Magnetization curves of an Ising model on the breathing kagome lattice, with J₁, J₂ and J₄′

The infinite breathing kagome lattice has sites (0,0), (2,0), (0,2), repeated with periods (5,0) and (0,5), with metric R² = x² + xy + y². Each site has a spin σ = ±1, and H = Σ J σᵢσⱼ, counting each pair once, with couplings labelled by symmetry class.

class | R² | example | pairs per site
1 | 4 | (0,0) to (2,0) | 1
2 | 9 | (−3,0) to (0,0) | 1
4′ | 25 | (0,2) to (5,2) | 1

Bound the least energy per site E₀ at each magnetization M from 0 to 1, for (J₁, J₂, J₄′) = (8, 7, 5), (12, 2, −1), (3, −1, 2) and (−10, 2, 3).

With spatial averages M = ⟨σ⟩ and C = ⟨σᵢσⱼ⟩, the energy per site is E = J₁C₁ + J₂C₂ + J₄′C₄′. An inequality that holds in every state of a small cluster can be averaged over all the cluster's symmetry images. That makes it a linear constraint on these moments in any configuration, periodic or not. Below, a, b, c, … are the values on a cluster's sites, in order, and brackets give the classes of their pairs. Coexisting domains of two structures attain the chord between their points (M, E). Kanamori's method proves a chord to be E₀ by writing E minus the chord as a sum of nonnegative terms.

For (8, 7, 5), E = 8C₁ + 7C₂ + 5C₄′. A search of periodic cells suggests these structures, with moments (M, C₁, C₂, C₄′):
I: σ = −1 only at (5,−3), (−3,0), (0,0), (5,0), (0,2), (2,5), with periods (10,0), (0,10) (12-site cell); (0, −1/3, −1/3, −1); E = −10
II: σ = −1 only where 2x + y ≡ 0, 9 mod 10 (6-site cell); (1/3, −1/3, −1/3, −1/3); E = −20/3
III: σ = +1 everywhere; (1, 1, 1, 1); E = 20

On the pair a (0,2), b (5,2) [in class 4′], L₁ = ⟨(1−a)(1−b)⟩ = 1 − 2M + C₄′ ≥ 0.
On the equilateral triangle a (0,−3), b (−3,0), c (0,0) [all pairs in class 2], ⟨(a+b+c)²⟩ = 3 + 6C₂ ≥ 1, as the sum is odd, so L₂ = 1 + 3C₂ ≥ 0.
On (0,0), (2,0), (0,2) [all pairs in class 1], (a+b+c)² ≥ 1 gives L₃ = 1 + 3C₁ ≥ 0.
Chord I–II is exact, as E − (10M − 10) = 5L₁ + (7/3)L₂ + (8/3)L₃ ≥ 0.
On (−3,0), (0,0) [in class 2], L₄ = ⟨(1−a)(1−b)⟩ = 1 − 2M + C₂ ≥ 0.
On (0,0), (2,0) [in class 1], L₅ = ⟨(1−a)(1−b)⟩ = 1 − 2M + C₁ ≥ 0.
Chord II–III is exact, as E − (40M − 20) = 5L₁ + 7L₄ + 8L₅ ≥ 0.

So in a field, with energy E − hM, M = 0 for 0 < h < 10, M = 1/3 for 10 < h < 40 and M = 1 for h > 40. A linear program at fixed M also bounds E₀, starting from the range that the one-site moment leaves each term alone (Fréchet's inequalities). The table gives its bound at the M of I and II as larger clusters are admitted, and the worst gap there, relative to the 10 by which I beats a random arrangement with the same M, which has E = 0.

M | 0 | 1/3 | gap
each term alone (Fréchet) | −20 | −20/3 | 100%
plus L on ≤ 3 sites | −10 | −20/3 | 0

For (12, 2, −1), E = 12C₁ + 2C₂ − C₄′. The candidates are:
IV: σ = +1 only where x ≡ 2 mod 5 (3-site cell); (−1/3, −1/3, −1/3, 1); E = −17/3
V: σ = −1 only where y ≡ 2 mod 5 (3-site cell); (1/3, −1/3, −1/3, 1); E = −17/3
III: M = 1, E = 13

Chord IV–V is exact, as E + 17/3 = (2/3)L₂ + 4L₃ + (1 − C₄′) ≥ 0.
Chord V–III is exact, as E − (28M − 15) = 2L₄ + 12L₅ + (1 − C₄′) ≥ 0.
So M = 1/3 for 0 < h < 28 and M = 1 for h > 28.

For (3, −1, 2), E = 3C₁ − C₂ + 2C₄′. The candidates are:
VI: σ = +1 only where x − y ≡ 0 mod 3 (9-site cell); (−1/3, −1/3, 1, −1/3); E = −8/3
VII: σ = −1 only where x − y ≡ 0 mod 3 (9-site cell); (1/3, −1/3, 1, −1/3); E = −8/3
III: M = 1, E = 4

On a (5,2), b (2,5), c (2,0), d (0,2) [cd in class 1; ab in 2; bc, da in 4′], one of a = b, b ≠ c, c ≠ d, d ≠ a must fail. Their failure rates obey (1 − C₂)/2 + 2(1 + C₄′)/2 + (1 + C₁)/2 ≥ 1, or L₆ = 2 + C₁ − C₂ + 2C₄′ ≥ 0.
Chord VI–VII is exact, as E + 8/3 = (2/3)L₃ + L₆ ≥ 0.
Chord VII–III is exact, as E − (10M − 6) = 2L₁ + 3L₅ + (1 − C₂) ≥ 0.
So M = 1/3 for 0 < h < 10 and M = 1 for h > 10.

For (−10, 2, 3), E = −10C₁ + 2C₂ + 3C₄′. The candidates are:
VIII: σ = −1 only where y ≡ 0 mod 2 (6-site cell); (0, 1, −1/3, −1/3); E = −35/3
IX: σ = −1 only where x − y ≡ 0, 2, 13 mod 15 (9-site cell); (1/3, 1, −1/3, −1/3); E = −35/3
III: M = 1, E = −5

On a (−5,2), b (−3,0), c (0,0), d (0,2) [ab, cd in 1; bc in 2; da in 4′], one of a = b, b = c, c = d, d ≠ a must fail. Their failure rates obey 2(1 − C₁)/2 + (1 − C₂)/2 + (1 + C₄′)/2 ≥ 1, or L₇ = 2 − 2C₁ − C₂ + C₄′ ≥ 0.
Chord VIII–IX is exact, as E + 35/3 = (5/3)L₂ + 3L₇ + 4(1 − C₁) ≥ 0.
Chord IX–III is exact, as E − (10M − 15) = 3L₁ + 2L₄ + 10(1 − C₁) ≥ 0.
So M = 1/3 for 0 < h < 10 and M = 1 for h > 10. At M = 0 the linear program's bound, with Fréchet's inequalities always kept, drops from −35/3 to −15 without L₂ and −41/3 without L₇. No other single L matters there.

The searches whose results were kept took 0.01 s, with candidate clusters and inequalities already listed.